Ground state of a quantum graph with two independent loops and five Dirichlet ends

The wires are AB, AE, CE, FJ, GI, CO, DO, FO, JO of length 1; AD, BC, DG, EF, GH, GJ, BO of length 2. On each, the Hamiltonian is −d²/dx². At an end marked O, ψ = 0. At the vertices A to J, ψ is continuous and its outgoing slopes add up to zero. Bound the lowest level λ₁.

Bounds are rounded outwards (lower ones down, upper ones up), and the tabulated energies are rounded up. Gaps come from the printed bounds.

The total length is 23, and cutting GH or GI would isolate a part from O, so rearrangement onto an interval with one free end gives λ₁ ≥ π²/2116 ≥ 0.00466.

The torsion function w solves −w″ = 1. Its vertex values, named after the vertices, obey Σ(own − neighbour's)/ℓ = Σℓ/2, summed over a vertex's wires, of lengths ℓ:

5A − 2B − D − 2E = 4
−2A + 4B − C = 5
−B + 5C − 2E = 4
−A + 4D − G = 5
−2A − 2C + 5E − F = 4
−E + 5F − 2J = 4
−D + 5G − H − 2I − J = 7
−G + H = 2
−2G + 2I = 1
−2F − G + 5J = 4

So (A, B, C, D, E, F, G, H, I, J) = (2747, 2370, 1816, 2285, 2487, 1573, 4223, 5091, 4440, 1821)/434.

wire | ℓ | w, with x from the first end | maximum | ∫w | ∫w²
AB | 1 | 2747/434 − 80x/217 − x²/2 | 6.329 at A | 5.98 | 35.807
AD | 2 | 2747/434 + 29x/62 − x²/2 | 6.439 at x = 29/62 | 12.26 | 75.401
AE | 1 | 2747/434 − 43x/434 − x²/2 | 6.329 at A | 6.11 | 37.404
BC | 2 | 1185/217 + 157x/434 − x²/2 | 5.526 at x = 157/434 | 10.31 | 53.483
CE | 1 | 908/217 + 444x/217 − x²/2 | 5.730 at E | 5.04 | 25.609
DG | 2 | 2285/434 + 1403x/434 − x²/2 | 9.730 at G | 15.66 | 126.018
EF | 2 | 2487/434 − 23x/434 − x²/2 | 5.730 at E | 10.02 | 50.999
FJ | 1 | 1573/434 + 15x/14 − x²/2 | 4.196 at J | 3.99 | 15.976
GH | 2 | 4223/434 + 2x − x²/2 | 11.7304 at H | 22.13 | 245.524
GI | 1 | 4223/434 + x − x²/2 | 10.23 at I | 10.06 | 101.301
GJ | 2 | 4223/434 − 767x/434 − x²/2 | 9.730 at G | 14.59 | 111.627
BO | 2 | 1185/217 − 751x/434 − x²/2 | 5.461 at B | 6.13 | 23.788
CO | 1 | 908/217 − 1599x/434 − x²/2 | 4.184 at C | 2.18 | 6.193
DO | 1 | 2285/434 − 1034x/217 − x²/2 | 5.265 at D | 2.72 | 9.687
FO | 1 | 1573/434 − 678x/217 − x²/2 | 3.624 at F | 1.90 | 4.689
JO | 1 | 1821/434 − 802x/217 − x²/2 | 4.196 at J | 2.18 | 6.226

For a positive function, the least value of −w″/w is a lower bound (Barta), so λ₁ ≥ 1/max w ≥ 0.08524. As a trial state, w gives λ₁ ≤ ∫w/∫w² ≈ 131.26/929.73, at most 0.1412.

Grounding one more vertex (ψ = 0 there) gives a lowest level of at most λ₂. The new torsion function peaks at 10.46 for A, 11.05 for B, 11.24 for C, 8.677 for D, 10.79 for E, 10.65 for F, 5.142 for G, 5.746 for H, 5.837 for I and 9.242 for J. With G grounded it has A = 19639/3833, B = 18129/3833, C = 14073/3833, D = 9701/3833, E = 18452/3833, F = 9504/3833, H = 2, I = 1/2, J = 6868/3833 and peaks on AE, so Barta gives λ₂ ≥ 0.194.

The energy of w is 131.26/929.73 ≈ 0.14118, and its variance is 23/929.73 − 0.14118² ≈ 0.00481. Temple's bound is 0.14118 − 0.00481/(0.194 − 0.14118), so λ₁ ≥ 0.0501, no better than Barta's 0.08524. Each further step solves −v″ = w and replaces w by v. The table gives its energy and variance, and Temple's bound both with λ₂ ≥ 0.194 and with λ₂ ≥ 0.263, which an exact count of levels proves.

step | upper | variance | lower, with 0.194 | with 0.263 | smaller gap/upper | time so far
1 | 0.1412 | 0.00481 | 0.0501 | 0.1017 | 28% | <1 ms
2 | 0.1294 | 0.000481 | 0.1219 | 0.1257 | 2.9% | 2 ms
3 | 0.126681 | 0.00011 | 0.12504 | 0.12587 | 0.64% | 5 ms
4 | 0.12607 | 2.52×10⁻⁵ | 0.12569 | 0.12588 | 0.15% | 7 ms

With the bound on λ₂ at 2.09 times the last energy, this converges slowly. On a wire of length ℓ, a solution of energy k² is fixed by its end values, which allows an exact count. The number of levels below k² is Σ⌊kℓ/π⌋ plus the number of negative Gaussian pivots of the vertex matrix with diagonal Σ cot kℓ and off-diagonals −1/sin kℓ.

Here every kℓ is below π, so only the pivots count.

k | pivots, A to J | count
0.3547 | 6.56, 3.77, 5.94, 4.54, 2.69, 5.69, 5.62, 0.746, 0.395, 0.013 | 0
0.3548 | 6.56, 3.77, 5.94, 4.54, 2.69, 5.69, 5.62, 0.745, 0.394, −0.00039 | 1

The count alone gives 0.125812 ≤ λ₁ ≤ 0.125884. The iteration's best lower bound is sharper, so in all 0.12588 ≤ λ₁ ≤ 0.125884.